Two strictly correlated electrons in a nanocrystal of 12 cubes

In continuous space, the density ρ is constant on unit cubes, listed with their lowest corners: A (1,2,0) 0.1, B (0,1,1) 0.15, C (1,1,1) 0.35, D (0,2,1) 0.1, E (1,2,1) 0.15, F (0,0,2) 0.3, G (1,0,2) 0.2, H (0,1,2) 0.2, J (1,1,2) 0.15, K (1,2,2) 0.1, L (0,1,3) 0.1, M (1,1,3) 0.1. Pairs at distance d repel with w = 1/d. V is the least mean repulsion of any plan, a joint distribution of the 2 positions with density ρ.

Bounds on V are rounded outwards (lower ones down, upper ones up). Gaps come from the printed numbers.

With ∫rρ = (2.15, 2.95, 4.25) and ∫r²ρ = 18.70, the mean d² of a pair is at most about 2(18.70 − 31.39/2) = 6.01, which would need a fixed centre of mass. As w is falling and convex in d², V ≥ 0.407.

A plan on cell centres becomes a continuous one, with the same distances, when all particles slide together across their cells. This one gives V ≤ 0.518:
probability | cells | d² | repulsion, rounded
0.1 | AJ | 5 | 0.447
0.05 | BG | 3 | 0.577
0.1 | BM | 5 | 0.447
0.05 | CF | 3 | 0.577
0.2 | CH | 2 | 0.707
0.1 | CL | 5 | 0.447
0.1 | DG | 6 | 0.408
0.1 | EF | 6 | 0.408
0.05 | EG | 5 | 0.447
0.05 | FJ | 2 | 0.707
0.1 | FK | 5 | 0.447

For a lower bound, take any plan and round each coordinate up or down at random, independently and without bias, to a mesh of spacing h. That adds a variance of h²/6 on average, so if w″ ≤ κ the repulsion rises by at most κh²/6 for each pair and axis, or κh²/2 in all. Lowering 1/d to (3c² − d²)/(2c³) for d < c makes κ = 2/c³. Whatever the plan, each cell's weight goes equally to its corners, giving node occupations m. So for any potential u on the nodes, the rounded plan costs at least the mesh bound, Σmu + min(repulsion − Σu), minimized over all their configurations. For h = 1 and c = 2.5, with an optimal u rounded:
y = 2, z = 0, x = 1, 2: m = 0.0125, 0.0125; u = 0.049, 0.034
y = 3, z = 0, x = 1, 2: m = 0.0125, 0.0125; u = 0.01, 0
y = 1, z = 1, x = 0, 1, 2: m = 0.01875, 0.0625, 0.04375; u = 0.127, 0.181, 0.149
y = 2, z = 1, x = 0, 1, 2: m = 0.03125, 0.10625, 0.075; u = 0.107, 0.173, 0.138
y = 3, z = 1, x = 0, 1, 2: m = 0.0125, 0.04375, 0.03125; u = 0.062, 0.086, 0.066
y = 0, z = 2, x = 0, 1, 2: m = 0.0375, 0.0625, 0.025; u = 0.115, 0.165, 0.137
y = 1, z = 2, x = 0, 1, 2: m = 0.08125, 0.16875, 0.0875; u = 0.202, 0.277, 0.223
y = 2, z = 2, x = 0, 1, 2: m = 0.05625, 0.15, 0.09375; u = 0.182, 0.256, 0.203
y = 3, z = 2, x = 0, 1, 2: m = 0.0125, 0.04375, 0.03125; u = 0.095, 0.134, 0.117
y = 0, z = 3, x = 0, 1, 2: m = 0.0375, 0.0625, 0.025; u = 0.095, 0.146, 0.117
y = 1, z = 3, x = 0, 1, 2: m = 0.075, 0.13125, 0.05625; u = 0.16, 0.232, 0.191
y = 2, z = 3, x = 0, 1, 2: m = 0.0375, 0.08125, 0.04375; u = 0.15, 0.224, 0.171
y = 3, z = 3, x = 1, 2: m = 0.0125, 0.0125; u = 0.117, 0.096
y = 1, z = 4, x = 0, 1, 2: m = 0.0125, 0.025, 0.0125; u = 0.094, 0.108, 0.094
y = 2, z = 4, x = 0, 1, 2: m = 0.0125, 0.025, 0.0125; u = 0.075, 0.101, 0.086
Rounded down, Σmu is 0.3515 and the minimum is 0.0342, with particles at (1, 1, 1) and (1, 2, 4).

Finer meshes, with upper bounds from sliding plans across cells of side h (the best of which stands for V in gap/V), give
h | nodes | c | mesh bound | κh²/2, rounded up | V ≥ | V ≤ | gap/V | time
1 | 42 | 2.5 | 0.385 | 0.064 | 0.321 | 0.518 | 44% | 0.03 s
1/2 | 195 | 2.3 | 0.420 | 0.021 | 0.399 | 0.457 | 13% | 0.09 s
1/3 | 532 | 2.2 | 0.4296 | 0.0105 | 0.4191 | 0.4478 | 6.5% | 0.4 s
1/4 | 1125 | 2.1 | 0.4343 | 0.0068 | 0.4275 | 0.4446 | 3.8% | 2 s

Averages over the finest plan (uncertified):
one electron in | its partner's position | distance
A, around (1.5, 2.5, 0.5) | (1.0, 1.3, 2.5) | 2.5
B, around (0.5, 1.5, 1.5) | (1.7, 1.4, 3.0) | 2.2
C, around (1.5, 1.5, 1.5) | (0.6, 1.3, 3.1) | 2.2
D, around (0.5, 2.5, 1.5) | (1.5, 0.7, 2.4) | 2.4
E, around (1.5, 2.5, 1.5) | (0.7, 0.6, 2.5) | 2.4
F, around (0.5, 0.5, 2.5) | (1.5, 2.2, 1.8) | 2.3
G, around (1.5, 0.5, 2.5) | (0.7, 2.3, 1.7) | 2.3
H, around (0.5, 1.5, 2.5) | (1.8, 1.6, 1.4) | 2.2
J, around (1.5, 1.5, 2.5) | (0.5, 1.6, 1.3) | 2.2
K, around (1.5, 2.5, 2.5) | (0.7, 0.6, 2.1) | 2.3
L, around (0.5, 1.5, 3.5) | (1.4, 1.4, 1.5) | 2.3
M, around (1.5, 1.5, 3.5) | (0.9, 1.5, 1.4) | 2.3